The one-dimensional soft-Coulomb model of [H–Li–H]⁺

Four electrons on a continuous line repel by w(r) = 1/√(r² + 1), in atomic units. Fixed nuclei of charges 1, 3 and 1 at x = −2, 0 and 2 attract each with v(x) = −1/√((x + 2)² + 1) − 3/√(x² + 1) − 1/√((x − 2)² + 1). E is the lowest singlet, and E′ the lowest triplet. Nuclear repulsion is not included.

Bounds, including those on v, orbital energies and Onsager's cost, are rounded outwards (lower ones down, upper ones up). Gaps and the percentage recovered come from the printed numbers.

Cutting the line at ±11 with Neumann conditions can only lower E, and v ≥ −0.459 outside. With one, two, three or four electrons out there, their repulsion dropped and the rest bounded as below, the energy is at least −7.229 − 0.459 = −7.688, −5.831 − 2 × 0.459 = −6.749, −3.293 − 3 × 0.459 = −4.670 or −4 × 0.459 = −1.836. So a lower bound for |x| < 11 holds on the whole line, up to −7.688.

At the nuclei, v(0) = −1/√5 − 3 − 1/√5 = −3.894 and v(2) = −1/√17 − 3/√5 − 1 = −2.584. Inside the cuts, orbitals 1 to 5 have energies of at least −3.293, −2.445, −1.926, −1.428, −1.063. Dropping w gives E ≥ −2 × 3.293 − 2 × 2.445 = −11.476.

Onsager: w is positive definite, so the four electrons with countercharges 1, 1.7 and 1 at −2, 0 and 2 have energy ≥ 0, self-terms included. In place of their repulsion, v becomes −1.3/√(x² + 1), at a cost of ½(4 + 1² + 1.7² + 1²)w(0) + 3.4w(2) + w(4) ≤ 6.209. The new levels inside the cuts give E ≥ −2 × 0.908 − 2 × 0.411 − 6.209 = −8.847, recovering 78% of w's effect (about 3.35).

A preliminary trial state gives E ≤ −8.11. Bazley's inequality w ≥ P[P(w + c)⁻¹P]⁻¹P − c holds for any projection P and shift c > 0. If P keeps the orbital products with energy under the cutoff −8.11 + 6c, all others stay at or above −8.11, and a finite matrix gives the bound. Projected singly, the pairs in the orbitals (1,1,2,2), even or odd under exchange, would trade means for harmonic means:
pair | number | ⟨w⟩ | 1/⟨1/(w + 0.02)⟩ − 0.02
(1,1) even | 1 | 0.777 | 0.719
(1,2) odd | 3 | 0.611 − 0.098 ≈ 0.513 | 0.465
(1,2) even | 1 | 0.611 + 0.098 ≈ 0.709 | 0.634
(2,2) even | 1 | 0.584 | 0.464
First order is about −11.476 + 0.777 + 3 × 0.513 + 0.709 + 0.584 ≈ −7.867. The cutoff −7.99 keeps 77 singlets and gives −8.141. The best trial state's main configurations in the first eight orbitals have these uncertified weights.
orbitals | energy | in that matrix's lowest state | in the best trial state
(1,1,2,2) | −2 × 3.293 − 2 × 2.445 = −11.476 | 0.7446 | 0.7364
(1,1,2,4) | −2 × 3.293 − 2.445 − 1.428 = −10.459 | 0.1710 | 0.1746
(1,1,3,3) | −2 × 3.293 − 2 × 1.926 = −10.438 | 0.0396 | 0.0399
(1,2,2,3) | −3.293 − 2 × 2.445 − 1.926 = −10.109 | 0.0364 | 0.0387
(1,1,4,4) | −2 × 3.293 − 2 × 1.428 = −9.442 | 0.0037 | 0.0040
(1,1,3,5) | −2 × 3.293 − 1.926 − 1.063 = −9.575 | 0.0020 | 0.0021
(1,2,3,4) | −3.293 − 2.445 − 1.926 − 1.428 = −9.092 | 0.0010 | 0.0013
all others | – | 0.0017 | 0.0030

Rayleigh–Ritz with walls at ±11 gives upper bounds, and gaps are relative to w's effect, 3.35.
c | cutoff | Neumann states | lower | upper | gap | time
0.02 | −7.99 | 77 | −8.141 | −8.118 | 0.69% | 0.098 s
0.2 | −6.91 | 217 | −8.1286 | −8.1210 | 0.23% | 0.17 s
0.5 | −5.11 | 850 | −8.1238 | −8.1217 | 0.063% | 0.76 s
With fewer states, Neumann cuts at ±4 give −8.188 inside but only −8.589 outside, and walls there give −8.053. Neumann cuts at ±6 give −8.126 inside and −8.088 outside, and walls there give −8.120. Altogether −8.1238 ≤ E ≤ −8.1217.

The same method encloses the other state.
state | bound without w (inside the cuts) | main orbitals and weight | lower | upper | minus E
lowest triplet | −10.957 | (1,1,2,3), 76% | −7.9325 | −7.9302 | [0.1892, 0.1936]

Moving the three nuclei gives:
spacings | nuclear repulsion | that plus E | E′ − E
1, 1 | 6w(1) + w(2) = 4.6899 | [−4.4429, −4.4399] | [0.3478, 0.3574]
1.5, 1.5 | 6w(1.5) + w(3) = 3.6444 | [−4.9885, −4.9860] | [0.2880, 0.2964]
2, 2 | 6w(2) + w(4) = 2.92582 | [−5.1980, −5.1958] | [0.1892, 0.1936]
2.5, 2.5 | 6w(2.5) + w(5) = 2.4245 | [−5.2543, −5.2501] | [0.0916, 0.1003]
3.5, 3.5 | 6w(3.5) + w(7) = 1.7897 | [−5.2680, −5.2611] | [0.0044, 0.0186]
The total falls at each step outwards.